A particle in a convex triangle

The vertices are A(0, 0), B(6, 3) and C(0, 2). Bound the lowest eigenvalue λ of the continuum −∇² with hard walls.

Bounds are rounded outwards (lower ones down, upper ones up), and mean energies are rounded up. Gaps come from the printed bounds.

Each side has a linear function d that vanishes on it, and a point's distance from it is d/|∇d|.

side | function | length | value at (1, 3/2) | length/distance
AB | d₁ = 2y − x | 3√5 | 2 | 15/2
BC | d₂ = x + 12 − 6y | √37 | 4 | 37/4
CA | d₃ = x | 2 | 1 | 2

The area is S = 6, the perimeter P = 14.791, and the last column adds up to Q = 18.750. As 3d₁ + d₂ + 2d₃ = 12, the inradius is R ≤ 12/(3√5 + √37 + 2) ≤ 0.8114. With j = 2.4048255… the first zero of J₀, the classical inequalities for convex regions give:

name | inequality | bound
Hersch | λ ≥ (π/2R)² | 3.747
Makai | λ ≥ (πP/4S)² | 3.748
Faber–Krahn | λ ≥ πj²/S | 3.028
Pólya–Szegő | λ ≤ j²Q/2S | 9.037
Pólya | λ ≤ (πP/2S)² | 15.00

Next, |∇ψ|² = (1/13)(2∂xψ + 3∂yψ)² + (1/13)(3∂xψ − 2∂yψ)². The longest chords in these directions are (3/4)×(2, 3) (between A and (3/2, 9/4)) and (4/7)×(3, −2) (between C and (12/7, 6/7)). On a chord t×v, the squared derivative along v costs at least π²/t², so λ ≥ π²(16/117 + 49/208) ≥ 3.674.

Barta's bound is the infimum of −∇²φ/φ for a positive φ. With φ = d₁ d₂^0.9 d₃^0.7 that ratio is

3.33/d₂² + 0.21/d₃² + 23.4/(d₁d₂) + 1.4/(d₁d₃) − 1.26/(d₂d₃).

Exact Bernstein coefficients on 18 triangles show it to be at least 3.65. At (0.9, 1.4), where d = (1.9, 4.5, 0.9), it is 3.668. This bound is below Makai's.

Crouzeix–Raviart elements prove λ₂ ≥ 9.02, so Temple's bound is mean − variance/(9.02 − mean). The trial states are d₁d₂d₃ times a polynomial. The mean energy and variance below belong to the polynomial that is best for Temple, and Rayleigh's upper bound has its own.

degree | terms | mean | variance | Temple | Rayleigh | gap/Rayleigh | time
0 | 1 | 8.362 | 68.2 | no bound | 8.362 | – | 6 ms
1 | 3 | 6.317 | 13.0176 | 1.501 | 6.155 | 76% | 6 ms
2 | 6 | 6.045 | 3.91 | 4.730 | 5.901 | 20% | 9 ms
4 | 15 | 5.8103 | 0.399 | 5.685 | 5.738 | 0.92% | 20 ms
6 | 28 | 5.77154 | 0.1594 | 5.7224 | 5.7312 | 0.15% | 20 ms
8 | 45 | 5.73271 | 0.0164 | 5.7277 | 5.7304 | 0.047% | 40 ms

Lehmann–Goerisch with 446 quintic finite-element functions gives 5.730371 ≤ λ ≤ 5.730374. At C, with 99.5°, ψ grows as r^1.81, but these polynomials as r².